Bounds on the magnetization curve of the spin-1 Heisenberg antiferromagnet on a 1/4-depleted face-centred cubic lattice, J = (1, 1/2, 1/2, 1/4)

Spins 1 sit on an infinite face-centred cubic lattice with 1/4 of its sites removed. Its 3D cell has three sites (A, B1, B2), and B1(1,0,0) is B1 shifted by (1,0,0) cells. Each cell's 13 bonds form four symmetry classes:
class 1, J₁ = 1: A–B1, A–B1(1,0,0), A–B1(0,0,1), A–B1(1,0,1), A–B2, A–B2(1,0,0), A–B2(0,−1,0), A–B2(1,−1,0) (making a connected net)
class 2, J₂ = 1/2: B1–B1(1,0,0), B2–B2(1,0,0) (making chains)
class 3, J₃ = 1/2: A–A(1,0,0) (making chains)
class 4, J₄ = 1/4: B1–B2, B1–B2(0,−1,−1) (making chains)
H = Σ J Sᵢ·Sⱼ − h Σ Sᶻᵢ counts each bond once, with ħ = 1. Bound the ground-state energy per site e at every h ≥ 0, and the field h* at which all spins become polarized.

Decimal bounds and ranges are rounded outwards (lower ends down, upper ends up). Gaps come from the rounded bounds.

Let c₁, c₂, c₃, c₄ be the mean of ⟨S·S⟩ over each class, and m that of ⟨Sᶻ⟩, which by site letter is m = (1/3)m(A) + (2/3)m(B). Then e = (8/3)c₁ + (1/3)c₂ + (1/6)c₃ + (1/6)c₄ − hm. A piece with total spin T has Tᶻ ≤ T, so any rising line under its levels, plotted against T, is an operator inequality in Tᶻ. Averaged over the piece's symmetry copies, it holds for these means in any state. S₁, S₂, … are a piece's spins as listed, and a sum of spins shares its letter with its quantum number.

The bond A–B1 has levels −2, −1, 1 at T = 0, 1, 2, so c₁ ≥ max[−2, m(A) + m(B) − 2, 2m(A) + 2m(B) − 3].
The bond B1–B1(1,0,0) likewise gives c₂ ≥ max[−2, 2m(B) − 2, 4m(B) − 3].
The bond A–A(1,0,0) likewise gives c₃ ≥ max[−2, 2m(A) − 2, 4m(A) − 3].
The bond B1–B2 likewise gives c₄ ≥ max[−2, 2m(B) − 2, 4m(B) − 3].
(a) On the 5-site piece {A, A(−1,0,0), B1(0,0,1), B1, B2}, K = S₄+S₅, L = S₃+K and T = S₁+S₂+L give S₁·S₂ + S₁·L + S₂·L + S₄·S₅ = (1/2)T(T+1) − (1/2)L(L+1) + (1/2)K(K+1) − 4. Its lowest level for each T is −6, −6, −4, −1, 3, 8 at T = 0, 1, 2, 3, 4, 5, and Tᶻ averages to 2m(A) + 3m(B). So
  6c₁ + c₃ + c₄ ≥ max[−6, 4m(A) + 6m(B) − 8, 6m(A) + 9m(B) − 10, 8m(A) + 12m(B) − 13, 10m(A) + 15m(B) − 17].
(b) On the triangle {A, B1, B1(1,0,0)}, T = S₁+S₂+S₃ gives S₁·S₂ + S₁·S₃ + S₂·S₃ = (1/2)T(T+1) − 3. Its lowest level for each T is −3, −2, 0, 3 at T = 0, 1, 2, 3, and Tᶻ averages to m(A) + 2m(B). So
  2c₁ + c₂ ≥ max[−3, m(A) + 2m(B) − 3, 2m(A) + 4m(B) − 4, 3m(A) + 6m(B) − 6].
(c) On the eight-arm star {A, B1, B2, B1(1,0,0), B1(0,0,1), B2(1,0,0), B2(0,−1,0), B1(1,0,1), B2(1,−1,0)}, K = S₂+…+S₉ and T = S₁+K give S₁·K = (1/2)T(T+1) − (1/2)K(K+1) − 1. Its lowest level for each T is −2, −3, −4, −5, −6, −7, −8, −9, −1, 8 at T = 0, 1, 2, 3, 4, 5, 6, 7, 8, 9, and Tᶻ averages to m(A) + 8m(B). So
  8c₁ ≥ max[−9, 8m(A) + 64m(B) − 65, 9m(A) + 72m(B) − 73].

Minimizing e under these, with c₁ ≤ 1, c₂ ≤ 1, c₃ ≤ 1, c₄ ≤ 1, |m(A)| ≤ 1 and |m(B)| ≤ 1, gives a broken line:
h | optimal c₁, c₂, c₃, c₄ | optimal m(A), m(B) | e ≥
0 to 1 | −9/8, −3/4, −1/4, 1 | 11/16, −11/32 | −25/8
1 to 11/4 | −9/8, 1/7, −1/4, 1 | −19/28, 11/14 | −475/168 − (25/84)h
11/4 to 7/2 | −9/8, 1/4, 1/8, 1 | −5/8, 13/16 | −131/48 − (1/3)h
7/2 to 25/6 | −9/8, 13/16, 31/32, 1 | −5/8, 61/64 | −461/192 − (41/96)h
25/6 to 116/19 | −9/8, 43/52, 1, 1 | −8/13, 99/104 | −373/156 − (67/156)h
116/19 to 8 | −1, 49/52, 1, 1 | −43/104, 49/52 | −105/52 − (51/104)h
8 to 49/5 | −1/2, 49/52, 1, 1 | 9/104, 49/52 | −107/156 − (205/312)h
49/5 to 54/5 | −37/80, 37/40, 1, 1 | 9/80, 151/160 | −71/120 − (2/3)h
54/5 to 34/3 | −7/32, 1, 1, 1 | 9/32, 61/64 | 1/12 − (35/48)h
34/3 to 205/18 | −1/8, 1, 11/12, 1 | 1/3, 23/24 | 23/72 − (3/4)h
205/18 to 445/36 | 8/35, 1, 22/35, 1 | 19/35, 34/35 | 17/14 − (29/35)h
above 445/36 | 1, 1, 1, 1 | 1, 1 | 10/3 − h
As e is concave in h, and its slope is at least −1, only the corners need proof, each by a positive combination of the inequalities. For example:
  h = 0: e = (1/6)(6c₁ + c₃ + c₄) + (1/3)(2c₁ + c₂) + c₁ ≥ −1 − 1 − 9/8 = −25/8
  h = 8: e = (11/78)(−c₃) + (11/78)(−c₄) + (4/13)(6c₁ + c₃ + c₄ − 6m(A) − 9m(B)) + (1/3)(2c₁ + c₂ − 2m(A) − 4m(B)) + (2/13)(c₁ − m(A) − 8m(B)) ≥ −11/78 − 11/78 − 40/13 − 4/3 − 5/4 = −309/52
  h = 445/36: e = (71/162)(−c₂) + (1/6)(6c₁ + c₃ + c₄ − 10m(A) − 15m(B)) + (125/162)(2c₁ + c₂ − 3m(A) − 6m(B)) + (5/324)(8c₁ − 9m(A) − 72m(B)) ≥ −71/162 − 17/6 − 125/27 − 365/324 = −325/36

Trial states give upper bounds. In the cone state the spins have azimuth 0° at A, 180° at B1, 180° at B2 in every cell, and one polar angle θ. So e ≤ −2 sin²θ + (10/3) cos²θ − h cos θ, which is least at cos θ = (3/32)h, up to 1.
State 1 has A down and the rest up: c₁ = −1, c₂ = 1, c₃ = 1, c₄ = 1 and m = 1/3, so e ≤ −2 − (1/3)h.
State 2 has all spins up: c₁ = 1, c₂ = 1, c₃ = 1, c₄ = 1 and m = 1, so e ≤ 10/3 − h.

The pieces are added one at a time below. Gaps are relative to 2.000, the size of the trial energy at h = 0. The last column is what the inequalities allow once e is at most the trial energy, before that is rounded.
h | e ≥ from bonds | with (a) | with (b) | with (c) | e ≤ | gap | m over its saturated value
0 | −6.667 | −3.889 | −3.334 | −3.125 | −2.000 (state 1) | 56% | ≤ 0.50
2 | −6.667 | −4.223 | −3.651 | −3.423 | −2.666 (state 1) | 38% | ≤ 0.55
4 | −6.834 | −4.556 | −4.286 | −4.110 | −3.333 (state 1) | 39% | 0.06 to 0.66
6 | −7.167 | −5.167 | −5.000 | −4.968 | −4.000 (state 1) | 48% | 0.17 to 0.79
8 | −7.834 | −6.000 | −6.000 | −5.943 | −5.000 (cone) | 47% | 0.26 to 0.93
10 | −9.167 | −7.334 | −7.334 | −7.259 | −6.687 (cone) | 29% | 0.42 to 1.00
12 | −10.500 | −8.889 | −8.750 | −8.729 | −8.666 (state 2) | 3.2% | 0.72 to 1.00

Above h = 445/36 the lower bound equals the polarized state's energy, so h* ≤ 445/36. The cone is lower than that state up to h = 32/3. Small tilts εu, with u = 2, −1, −1 on A, B1, B2, do better. As Σ(uᵢ − uⱼ)² is 72, 0, 0 and 0 by class, they change a cell's energy by ε²/2 times hΣSᵢuᵢ² − ΣJSᵢSⱼ(uᵢ − uⱼ)² = 6h − 72, which is negative for h < 12. So 12.000 ≤ h* ≤ 12.362.